A correlation in the Ising ferromagnet on the hexagonal diamond lattice

The infinite hexagonal diamond lattice has sites A, B, C and D in each cell (x,y,z). The bonds are A–B, A–B(−1,0,0), A–B(0,−1,0), A–D(0,0,−1), B–C, C–D, C–D(1,0,0), C–D(0,1,0) and their translates, where a bare letter means cell 0. Each site has a spin + or −, and δᵢⱼ is 1 for equal spins and 0 otherwise. The Boltzmann weight has a factor (4/3)^δᵢⱼ for each bond. Up to a shift of the energy's zero, that is H = −ΣJσᵢσⱼ with βJ = 0.144. Bound ⟨δᵢⱼ⟩ on sites B and C, averaged over the lattice's symmetries, in any periodic Gibbs state.

Bounds are rounded outwards (lower ones down, upper ones up), and the gaps between them come from the printed numbers.

Averaging over lattice symmetries and reversing all spins keeps a state Gibbs. In a Gibbs state any finite set of free sites has Boltzmann probabilities given its boundary (the Dobrushin–Lanford–Ruelle equations), but the boundary's distribution is unknown. So any quantity's average lies between its least and greatest conditional mean, and terms that average to zero by symmetry may be added to it first. The tables give these conditional means, with one boundary state for each distinct row of means, and in each ⟨X⟩ is the wanted average.

Let site 0 = A be free, with the boundary 1 = B, 2 = B(−1,0,0), 3 = B(0,−1,0), 4 = D(0,0,−1). Take X = δ₀₄.
boundary | odds +:− | X
++++ | 256:81 | 256/337
+++− | 16:9 | 9/25
++−+ | 16:9 | 16/25
++−− | 1:1 | 1/2
X is least at +++−, so ⟨X⟩ ≥ 9/25. X is greatest at ++++, so ⟨X⟩ ≤ 256/337.

Let sites 0 = B(−1,0,0) and 1 = A be free, with the boundary 2 = A(−1,0,0), 3 = A(−1,1,0), 4 = C(−1,0,0), 5 = B, 6 = B(0,−1,0), 7 = D(0,0,−1). Take X = (δ₀₄ + δ₁₇)/2, Y = (δ₀₇ + δ₁₄)/2 and V = (δ₂₄ + δ₃₄ + δ₅₇ + δ₆₇)/4. By symmetry ⟨Y⟩ = ⟨V⟩.
boundary | odds ++:+−:−+:−− | X | Y | V | X + (4/17)(Y − V) | X + (9/26)(Y − V)
++++++ | 4096:1296:1296:729 | 0.72698 | 0.72698 | 1 | 0.663 | 0.632
+++++− | 256:144:81:81 | 0.556 | 0.444 | 1/2 | 0.543 | 0.537
++++−+ | 256:144:81:81 | 0.656 | 0.656 | 3/4 | 0.634 | 0.623
++++−− | 256:256:81:144 | 456/737 | 281/737 | 3/4 | 0.532 | 0.491
+++−−+ | 256:256:81:144 | 0.576 | 0.576 | 1/2 | 0.594 | 0.602
+++−−− | 2304:4096:729:2304 | 0.6785 | 0.3215 | 1 | 0.519 | 0.444
++−++− | 16:9:9:9 | 18/43 | 18/43 | 0 | 378/731 | 0.564
++−+−+ | 16:9:9:9 | 1/2 | 1/2 | 1/4 | 0.559 | 0.587
++−−−+ | 16:16:9:16 | 25/57 | 32/57 | 0 | 0.571 | 469/741
+−++−+ | 16:9:9:9 | 25/43 | 25/43 | 1/2 | 0.601 | 0.610
+−++−− | 16:16:9:16 | 32/57 | 25/57 | 1/2 | 0.547 | 0.540
X + (4/17)(Y − V) is least at ++−++−, so ⟨X⟩ ≥ 378/731. X + (9/26)(Y − V) is greatest at ++−−−+, so ⟨X⟩ ≤ 469/741.

Using every such identity gives a linear program for the boundary states' probabilities. Each row below adds one set of free sites, which replaces any that it contains. Gaps are relative to |⟨δᵢⱼ⟩ − 1/2|, the distance from random states, which is 0.0719 at the last row's midpoint.
region added | unknowns | ⟨δᵢⱼ⟩ ≥ | ⟨δᵢⱼ⟩ ≤ | gap | time
each single site | 4 | 0.360 | 0.760 | 556% | <0.01 s
D(0,0,−1), A | 8 | 0.488 | 0.651 | 227% | <0.01 s
B(−1,0,0), A | 22 | 0.537 | 0.611 | 103% | 0.02 s
B(−1,0,0), C(−1,0,0), A | 72 | 0.560 | 0.586 | 36% | 0.03 s
B(0,−1,0), A(1,−1,0), A | 144 | 0.561 | 0.586 | 35% | 0.08 s
D(0,0,−1), B(−1,0,0), C(−1,0,0), A | 224 | 0.564 | 0.581 | 24% | 0.1 s
D(1,−1,−1), D(0,0,−1), B(0,−1,0), A(1,−1,0), A | 696 | 0.5681 | 0.5756 | 10% | 2 s
C(0,−1,−1), D(1,−1,−1), D(0,0,−1), B(0,−1,0), A(1,−1,0), A | 728 | 0.5684 | 0.5753 | 9.6% | 3 s

In row 6, the range is [0.508, 0.635] from one region and its own symmetries alone, the same with identities between single sites and [0.564, 0.582] with those between pairs. The largest shifts, in total variation, that each neighbour alone can cause in a site's distribution sum to as much as 4×7/50 = 0.560, so Dobrushin's criterion proves the Gibbs state unique. With the weight (4/3)^(δᵢⱼ) changed to w^(δᵢⱼ), row 6 gives [0.523, 0.525] at w = 11/10, [0.543, 0.548] at w = 6/5, [0.593, 0.683] at w = 5/3 and [0.582, 0.918] at w = 5/2.